A quantum Hall bilayer at total filling 1/2 of bilayer graphene's N = 2 Landau level, with bare Coulomb repulsion

Spin-polarized electrons, half in each of two infinite planes, are confined to bilayer graphene's N = 2 Landau level, at total filling ν = 1/2, with no tunnelling. Lengths are in magnetic lengths ℓ, and energies in e²/ℓ. The pair potential is v(r) = 1/r, with transform v̂(k) = 2π/k. The level's form factor is F = 1 − (1/2)x + (1/16)x², with x = k². Between the layers it is v_o = v(√(r² + d²)), for separations d = 0.4, 1 and 3. We bound ε, the least interaction energy per particle less the uniform mean field, in this projected model.

Bounds are rounded outwards: lower ones and their terms down, and upper ones (the trial states' energies) up. Gaps and percentages come from the printed numbers.

A particle has on average aₘ ≥ 0 partners of relative angular momentum m in its own layer, and bₘ ≥ 0 in the other. The guiding centres Rⱼ have three nonnegative structure factors s = ⟨|Σⱼσⱼ exp(ik·Rⱼ)|²⟩/N, averaged over angles. In s₊, σ = 1 and the mean density's peak is removed; in s₋, σ = ±1 by layer; and in sₓ, σ flips the layer. With [f] = ∫s f exp(−x/2) dx, x = k² and Laguerre's Lₘ(x),

aₘ = 1/2 − 2(−1)ᵐ + ([Lₘ]₊ + [Lₘ]₋)/2, bₘ = 1/2 + ([Lₘ]₊ − [Lₘ]₋)/2, [Lₘ]ₓ = (−1)ᵐ(2 − bₘ).

The last relation holds because swapping a pair's labels is, by the statistics, swapping its positions. Likewise aₘ = 0 for even m. With U_± = F²(v̂ ± v̂_o)/(8π), ε = ε₀ + ([U₊]₊ + [U₋]₋)/2, where ε₀ = −½∫(U₊ + U₋) exp(−x/2) dx = −0.37453, rounded down. Since s ≥ 0, any W ≤ U has [W] ≤ [U], and any Y ≥ 0 has [Y] ≥ 0. A certificate is a W whose moment the constraints bound from below. Interval arithmetic proves each inequality for all x > 0.

d = 0.4.
W₊ = 0.03665L₀ + 0.01895L₁ + 0.01395L₂ + 0.0062L₄ + 0.00045L₅ = 0.0762 − 0.0739x + 0.05565x²/2 − 0.0293x³/6 + 0.00845x⁴/24 − 0.00045x⁵/120 ≤ U₊
W₋ = 0.03305L₀ + 0.01895L₁ + 0.01175L₂ + 0.0046L₄ + 0.00025L₅ = 0.0686 − 0.0621x + 0.04185x²/2 − 0.0209x³/6 + 0.00585x⁴/24 − 0.00025x⁵/120 ≤ U₋
Y = 0.0001L₀ ≥ 0

x | 0.5 | 1 | 1.6 | 3.2 | 3.7 | 5.2 | 8.3 | 9.6
U₊ | 0.3634 | 0.1321 | 0.0411 | 0.0003 | 6×10⁻⁶ | 0.0012 | 0.1525 | 0.3997
W₊ | 0.0456 | 0.0256 | 0.0115 | 0.0003 | −0.0003 | 0.0008 | 0.1107 | 0.2953
U₋ | 0.0511 | 0.0261 | 0.0102 | 0.0001 | 2×10⁻⁶ | 0.0005 | 0.0793 | 0.2202
W₋ | 0.0424 | 0.0242 | 0.0101 | −0.0051 | −0.0069 | −0.0080 | 0.0777 | 0.2195
Y | 0.0001 | 0.0001 | 0.0001 | 0.0001 | 0.0001 | 0.0001 | 0.0001 | 0.0001

So [W₊]₊ + [W₋]₋ − [Y]ₓ = 0.135 − 0.1524ν + 0.0037b₀ + 0.0379a₁ + 0.0022b₂ + 0.0016b₄ + 0.0007a₅ + 0.0002b₅, and ε ≥ −0.37453 + 0.02940 = −0.34513.

d = 1.
W₊ = 0.06585L₀ + 0.03485L₁ + 0.0215L₂ + 0.0033L₃ + 0.00725L₄ + 0.00085L₅ = 0.1336 − 0.121x + 0.0834x²/2 − 0.0408x³/6 + 0.0115x⁴/24 − 0.00085x⁵/120 ≤ U₊
W₋ = 0.06215L₀ + 0.03485L₁ + 0.0216L₂ + 0.0034L₃ + 0.00725L₄ + 0.00095L₅ = 0.1302 − 0.122x + 0.0848x²/2 − 0.0419x³/6 + 0.012x⁴/24 − 0.00095x⁵/120 ≤ U₋
Y = 0.0003L₀ + 0.0001L₂ − 0.0001L₃ + 0.0001L₄ − 0.0001L₅ = 0.0003 + 0.0002x − 0.0006x²/2 + 0.0007x³/6 − 0.0004x⁴/24 + 0.0001x⁵/120 ≥ 0

x | 0.5 | 1 | 1.7 | 2.5 | 3 | 4 | 6.1 | 7.6
U₊ | 0.3094 | 0.1082 | 0.0267 | 0.0038 | 0.0007 | 0 | 0.0083 | 0.0633
W₊ | 0.0827 | 0.0480 | 0.0189 | 0.0035 | −0.0006 | −0.0030 | 0.0073 | 0.0566
U₋ | 0.1051 | 0.0500 | 0.0153 | 0.0025 | 0.0005 | 0 | 0.0070 | 0.0557
W₋ | 0.0790 | 0.0441 | 0.0151 | −0.0002 | −0.0042 | −0.0064 | 0.0040 | 0.0539
Y | 0.0003 | 0.0003 | 0.0002 | 0.0002 | 0.0002 | 0.0004 | 0.0008 | 0.0012

So [W₊]₊ + [W₋]₋ − [Y]ₓ = 0.2134 − 0.2672ν + 0.004b₀ + 0.0697a₁ + 0.0067a₃ + 0.0001b₄ + 0.0018a₅, and ε ≥ −0.37453 + 0.03990 = −0.33463.

d = 3.
W₊ = 0.08085L₀ + 0.04465L₁ + 0.0268L₂ + 0.0057L₃ + 0.0082L₄ + 0.00115L₅ = 0.16735 − 0.1539x + 0.1046x²/2 − 0.05x³/6 + 0.01395x⁴/24 − 0.00115x⁵/120 ≤ U₊
W₋ = 0.08045L₀ + 0.04475L₁ + 0.0269L₂ + 0.0057L₃ + 0.0082L₄ + 0.00115L₅ = 0.16715 − 0.1542x + 0.1047x²/2 − 0.05x³/6 + 0.01395x⁴/24 − 0.00115x⁵/120 ≤ U₋
Y = 0.0001L₀ − 0.0001L₁ + 0.0001L₂ = 0.0001 − 0.0001x + 0.0001x²/2 ≥ 0

x | 0.5 | 1 | 1.9 | 2.2 | 4 | 6.6 | 6.7 | 10.2
U₊ | 0.2321 | 0.0830 | 0.0140 | 0.0070 | 0 | 0.0174 | 0.0201 | 0.4519
W₊ | 0.1025 | 0.0580 | 0.0139 | 0.0063 | −0.0058 | 0.0169 | 0.0195 | 0.4290
U₋ | 0.1824 | 0.0752 | 0.0136 | 0.0068 | 0 | 0.0174 | 0.0200 | 0.4518
W₋ | 0.1021 | 0.0575 | 0.0133 | 0.0057 | −0.0064 | 0.0169 | 0.0195 | 0.4310
Y | 0.0001 | 0.0001 | 0.0001 | 0.0001 | 0.0005 | 0.0016 | 0.0017 | 0.0043

So [W₊]₊ + [W₋]₋ − [Y]ₓ = 0.256 − 0.3347ν + 0.0005b₀ + 0.0894a₁ + 0.0114a₃ + 0.0023a₅, and ε ≥ −0.37453 + 0.04432 = −0.33021.

Upper bounds come from Hartree–Fock states. In a coherent one every electron is in the layers' even superposition, and in a staggered one each layer has its own shifted copy of the pattern.

State | d = 0.4 | d = 1 | d = 3
coherent uniform occupation | −0.1688 | −0.1528 | −0.1271
coherent stripes | −0.2874 (period 4.4) | −0.2626 (period 4.5) | −0.2191 (period 4.4)
coherent triangular Wigner crystal | −0.2958 | −0.2701 | −0.2257
coherent triangular crystal of 2-particle bubbles | −0.2928 | −0.2678 | −0.2234
coherent triangular crystal of 3-particle bubbles | −0.2829 | −0.2597 | −0.2171
coherent triangular crystal of 4-particle bubbles | −0.2685 | −0.2477 | −0.2082
staggered stripes | −0.2782 (period 7.2) | −0.2682 (period 5.4) | −0.2648 (period 5)
staggered triangular Wigner crystal | −0.3035 | −0.3022 | −0.3012
staggered square Wigner crystal | −0.3052 | −0.3016 | −0.2987
staggered square crystal of 2-particle bubbles | −0.2855 | −0.2667 | −0.2455

Optimized lower bounds follow, first from the pair constraints up to a given m, and last with one group of them left out.

Constraints | d = 0.4 | d = 1 | d = 3 | Time
s ≥ 0 alone | −0.3746 | −0.3746 | −0.3746 | –
m ≤ 1 | −0.3727 | −0.3720 | −0.3717 | 0.1 s
m ≤ 3 | −0.3587 | −0.3515 | −0.3482 | 0.2 s
m ≤ 5 | −0.3447 | −0.3332 | −0.3295 | 0.2 s
m ≤ 7 | −0.3441 | −0.3329 | −0.3295 | 0.2 s
m ≤ 11 | −0.3436 | −0.3325 | −0.3288 | 0.4 s
m ≤ 15 | −0.3435 | −0.3324 | −0.3282 | 0.5 s
m ≤ 19 | −0.3435 | −0.3323 | −0.3281 | 0.8 s
m ≤ 19 without the statistics' zeros | −0.3438 | −0.3330 | −0.3289 | –
m ≤ 18 without aₘ ≥ 0 | −0.3714 | −0.3711 | −0.3711 | –
m ≤ 19 without bₘ ≥ 0 | −0.3458 | −0.3338 | −0.3283 | –
m ≤ 19 without sₓ ≥ 0 | −0.3435 | −0.3323 | −0.3281 | –

With gaps relative to the best trial energy:
At d = 0.4, −0.3435 ≤ ε ≤ −0.3052 (13%).
At d = 1, −0.3323 ≤ ε ≤ −0.3022 (10%).
At d = 3, −0.3281 ≤ ε ≤ −0.3012 (8.9%).

The first amplitudes at the relaxations' optima are uncertified, and 0 means under 0.0005.

m | 0 | 1 | 2 | 3 | 4 | 5 | 6 | 7
pseudopotential Vₘ in a layer | 0.611 | 0.471 | 0.386 | 0.303 | 0.276 | 0.235 | 0.211 | 0.194
d = 0.4, Vₘ across | 0.528 | 0.424 | 0.353 | 0.295 | 0.261 | 0.232 | 0.210 | 0.193
d = 0.4, aₘ | 0 | 0 | 0 | 0.39 | 0 | 1.17 | 0 | 1.58
d = 0.4, bₘ | 0 | 0.30 | 0 | 3.86 | 0 | 0.02 | 0 | 0
d = 1, Vₘ across | 0.432 | 0.364 | 0.313 | 0.273 | 0.244 | 0.221 | 0.203 | 0.189
d = 1, aₘ | 0 | 0 | 0 | 0 | 0 | 0.83 | 0 | 4.95
d = 1, bₘ | 0 | 0.62 | 0.22 | 2.92 | 0 | 0 | 0 | 0
d = 3, Vₘ across | 0.257 | 0.236 | 0.218 | 0.203 | 0.190 | 0.179 | 0.169 | 0.161
d = 3, aₘ | 0 | 0 | 0 | 0 | 0 | 0.60 | 0 | 5.27
d = 3, bₘ | 0 | 0.10 | 2.58 | 0.55 | 0 | 0 | 0 | 0.23